Ground-space overlaps and the gap of a qutrit chain with a matrix-product ground state

On an infinite chain with the states |0⟩, |1⟩, |2⟩, Ω has amplitudes ⋯A(s₁)A(s₂)⋯, where
A(0) = [[1,1], [1,1]]
A(1) = [[1,2], [1,−1]]
A(2) = [[1,1], [−2,1]]
In H = Σhᵢ, each h projects 2 adjacent sites on the kernel of their density matrix in Ω. Bound the bulk gap Δ.

All bounds are rounded outwards (lower ones down, upper ones up). Percentages come from the printed bounds.

The entries of A(s₁)A(s₂) give the 2-site states that occur in Ω:
(1,1): 2|00⟩ + 2|01⟩ − |02⟩ + 3|10⟩ + 3|11⟩ − 3|12⟩ + 2|20⟩ + 2|21⟩ − |22⟩
(1,2): 2|00⟩ + |01⟩ + 2|02⟩ + 3|10⟩ + 3|12⟩ + 2|20⟩ + |21⟩ + 2|22⟩
(2,1): 2|00⟩ + 2|01⟩ − |02⟩ + 3|12⟩ − |20⟩ − |21⟩ − 4|22⟩
(2,2): 2|00⟩ + |01⟩ + 2|02⟩ + 3|11⟩ − |20⟩ − 5|21⟩ − |22⟩
They span 4 of 9 dimensions. Products of length 2 span all 2×2 matrices and 3 sites have exactly 4 zero-energy states. So on any longer stretch those differ only by their end indices, and Ω is the infinite chain's only one.

Lower bounds. Let εₘ be the least nonzero level of m consecutive terms with open ends. Terms more than 1 apart commute, so their products are ≥ 0, and ‖h‖ ≤ 1. Squaring the block and adding its translates, as Knabe did, then gives Δ ≥ (mεₘ − 1)/(m − 1), which no length below makes positive. A semidefinite program also finds a γ for which H² − γH splits into positive m-term pieces and positive distant products, so Δ ≥ γ.
m | largest matrix | εₘ ≥ | unknowns in the program | γ | seconds
2 | 27 | 0.1405 | 15 | 0.0284 | 0.01
3 | 81 | 0.1440 | 276 | 0.1201 | 0.1
4 | 243 | 0.1392 | 3003 | 0.12253 | 8
5 | 729 | 0.1360 | – | not run | 0.5

The transfer map E(X) = ΣA(s)XA(s)ᵀ is [[3,4,4,6], [0,1,1,0], [0,1,1,0], [6,−2,−2,3]] on X₁₁,X₁₂,X₂₁,X₂₂. From (x + 3)x(x − 2)(x − 9) = 0 its top eigenvalue is λ = 9, with left eigenvector L = [[7,2], [2,7]] and right R = diag(1, 1). The next in modulus is −3, so the correlation length is 0.910.

Inner products of n-site ground states are entries of Eⁿ:
E²: [[45,8,8,36], [0,2,2,0], [0,2,2,0], [36,14,14,45]]
E³: [[351,124,124,378], [0,4,4,0], [0,4,4,0], [378,82,82,351]]
E⁴: [[3321,896,896,3240], [0,8,8,0], [0,8,8,0], [3240,974,974,3321]]
E⁵: [[29403,8596,8596,29646], [0,16,16,0], [0,16,16,0], [29646,8266,8266,29403]]
They fix δ = ‖G_XY G_YZ − G_XYZ‖, where G projects on the zero-energy states of adjacent stretches X, Y, Z. Following Fannes, Nachtergaele and Werner, cover the chain by blocks XY of m terms, s = |X| = |Z| sites apart. Each is at least εₘ(1 − G), and those projectors add up to an operator with gap at least 1 − 2δ. Averaging over the s placements gives Δ ≥ (s/m)εₘ(1 − 2δ):
2+1+2 sites: δ ≤ 0.831, no bound
2+2+2 sites: δ ≤ 0.144, Δ ≥ (2/3)·0.1440·0.712 ≥ 0.0683
3+2+3 sites: δ ≤ 0.144, Δ ≥ (3/4)·0.1392·0.712 ≥ 0.0743
3+3+3 sites: δ ≤ 0.0725, Δ ≥ (3/5)·0.1360·0.855 ≥ 0.0697
Nachtergaele's martingale method instead sorts an excitation by the leftmost site Z at which it leaves the ground space. If YZ has n sites and m terms, X is infinite and δ√n < 1, then Δ ≥ εₘ(1 − δ√n)²/m:
∞+2+1 sites: δ ≤ 0.143, δ√3 ≤ 0.248, Δ ≥ 0.1405·0.752²/2 ≥ 0.0397
∞+3+1 sites: δ ≤ 0.0743, δ√4 ≤ 0.149, Δ ≥ 0.1440·0.851²/3 ≥ 0.0347
∞+4+1 sites: δ ≤ 0.0183, δ√5 ≤ 0.041, Δ ≥ 0.1392·0.959²/4 ≥ 0.0320
∞+5+1 sites: δ ≤ 0.00747, δ√6 ≤ 0.019, Δ ≥ 0.1360·0.981²/5 ≥ 0.0261

One site has density matrix [[4,3,1], [3,5,0], [1,0,5]]/14. A single mode Σₓe^(ikx)(Oₓ − ⟨O⟩)Ω is orthogonal to Ω, so Δ is at most its energy f/S, where f and S are the Fourier sums over all x of ⟨O₀†HOₓ⟩ and of the connected Cₓ = ⟨O₀†Oₓ⟩. Cₓ and S come from unrounded values:
O | ⟨O⟩ | C₀, C₁, C₂ | f | k | S | Δ ≤
|0⟩⟨0| | 2/7 | 10/49, 20/441, 40/3969 | 0.2653 + 0.04461 cos k | 0 | 110/343 | 0.967
|0⟩⟨1| | 3/14 | 61/196, 5/196, 17/1764 | 0.468 + (20/9513) cos k | 0 | 0.386 | 1.22
|0⟩⟨2| | 1/14 | 69/196, 5/1764, 73/15876 | 0.458 + 0.0349 cos k | π | 4/11 | 1.17
|1⟩⟨0| | 3/14 | 47/196, 5/196, 17/1764 | 0.2890 − (37/5285) cos k | 0 | 0.3147 | 0.897
|1⟩⟨1| | 5/14 | 45/196, −29/1764, 0.00825 | 12364/47565 + (379/47565) cos k | π | 2/7 | 799/906
|1⟩⟨2| | 0 | 5/14, −1/21, 1/63 | 728/2265 − (29/755) cos k | π | 1/2 | 326/453
|2⟩⟨0| | 1/14 | 55/196, 5/1764, 73/15876 | 8/45 + (11/453) cos k | π | 45/154 | 0.526
|2⟩⟨1| | 0 | 5/14, −1/21, 1/63 | 0.2514 − 0.01169 cos k | π | 1/2 | 0.527
|2⟩⟨2| | 5/14 | 45/196, 3/196, 25/5292 | 986/5285 + (54/5285) cos k | 0 | 745/2744 | 0.725
Optimizing a plane wave of one tensor that replaces the A's on 1, 2, 3, 4, 5 sites (8, 24, 72, 216, 648 parameters, 2 s) gives Δ ≤ 0.1254, 0.12309, 0.12294, 0.12292, 0.12292 at k = π.

So 0.12253 ≤ Δ ≤ 0.12292, a width of 0.32% of the upper bound. Overlapping blocks reach 60% of the upper bound, and the martingale method 32%.